Bottom of the lowest band, from local energies, in a centred rectangular lattice with plane group c2mm

A particle in the infinite continuum has H = −∇² + V, where

V = 0.4 C₁ + 0.1 C₂
C₁ = cos x cos y
C₂ = cos 2x

The coordinates are the phases bᵢ·r of the conventional cell's reciprocal basis, so ∇² = ∂x² + 0.5∂y², with energies in units of ħ²b₁²/2m. Reciprocal vectors G = (h, j) have integer entries with h + j even, and |G|² = h² + 0.5j². Bound the least energy E₀, which is measured from V's mean.

Bounds are rounded outwards (lower ones down, upper ones up). Percentages come from the printed numbers.

Term by term V ≥ −(0.4×1 + 0.1×1) = −0.5, and subdividing the cell proves V ≥ v = −0.301. To improve on E₀ ≥ −0.301, write H = (∇ + ∇S)†·(∇ + ∇S) + ε, with S real and periodic. Here ε = V + ∇²S − |∇S|² is the local energy of exp(−S). The first term is nonnegative and annihilates exp(−S), so min ε ≤ E₀ ≤ max ε (Barta).

Build S from C₁ and C₂. Each symmetrized wave C below has −∇²C = tC, so its coefficient in ∇Cᵢ·∇Cⱼ is that in CᵢCⱼ times (tᵢ + tⱼ − t)/2.

wave | t | size at most
C₁ | 1.5 | 1
C₂ | 4 | 1
C₃ = cos 2y | 2 | 1
C₄ = cos 2x cos 2y | 6 | 1
C₅ = cos 3x cos y | 9.5 | 1
C₆ = cos 4x | 16 | 1

C₁² = 1/4 + (1/4) C₃ + (1/4) C₂ + (1/4) C₄, so |∇C₁|² = 3/8 + (1/8) C₃ − (1/8) C₂ − (3/8) C₄
C₁C₂ = (1/2) C₁ + (1/2) C₅, so ∇C₁·∇C₂ = C₁ − C₅
C₂² = 1/2 + (1/2) C₆, so |∇C₂|² = 2 − 2 C₆

For S = s₁C₁ + s₂C₂, ε has mean −0.375 s₁² − 2 s₂², and its terms include C₁ times 0.4 − 1.5 s₁ − 2 s₁s₂ and C₂ times 0.1 − 4 s₂ + 0.125 s₁².

The coefficients 4/15 and 0.025 would make ∇²S cancel V. Tuned for a term-by-term estimate, S = 0.26 C₁ + 0.027 C₂ gives
ε = −0.026808 − 0.00404 C₁ + 0.00045 C₂ − 0.00845 C₃ + 0.02535 C₄ + 0.01404 C₅ + 0.001458 C₆.
The waves add up to at most 0.05379 in size, so E₀ ≥ −0.0806.

Tuned for the true minimum, S = 0.24 C₁ + 0.027 C₂ gives
ε = −0.023058 + 0.02704 C₁ − 0.0008 C₂ − 0.0072 C₃ + 0.0216 C₄ + 0.01296 C₅ + 0.001458 C₆.
At (π/2, 0), ε ≈ −0.0496, and subdivision proves −0.0507 ≤ ε ≤ 0.033 everywhere.

Since min ε is concave in S, it can be maximized numerically, and then proved by subdivision. The listed waves join S in order of their terms' sizes in the last ε above. The shortfall is measured from the upper end of −0.02625836 ≤ E₀ ≤ −0.02625835, which Ritz's method and a Schur complement give in 493 fully symmetric functions (the ground state is positive, so it has that symmetry).

waves in S | rounded coefficients of C₁, C₂ | E₀ ≥ | relative shortfall | time
C₁ and C₂ | 0.24, 0.027 | −0.0507 | 93% | 34 ms
+ C₄, C₅ | 0.25, 0.024 | −0.0374 | 42% | 43 ms
+ C₃, C₆ | 0.26, 0.027 | −0.0283 | 7.8% | 57 ms
+ 6 more from the previous row's ε | 0.26, 0.027 | −0.026352 | 0.36% | 0.1 s
+ 12 more from the previous row's ε | 0.26, 0.027 | −0.02625907 | 0.0027% | 0.2 s

Add one wave to C₁ and C₂ and optimize again. C₃ with a rounded coefficient of −0.013 gives E₀ ≥ −0.0470 (removing 15% of the shortfall), C₄ with 0.0056 gives −0.0474 (14%), C₅ with 0.0011 gives −0.0469 (16%) and C₆ with −0.00034 gives −0.0471 (15%).

Second-order perturbation theory gives −0.4²×(1/4)/1.5 − 0.1²×(1/2)/4 ≈ −0.02792, which is provably too low, by about 6.3% of |E₀|.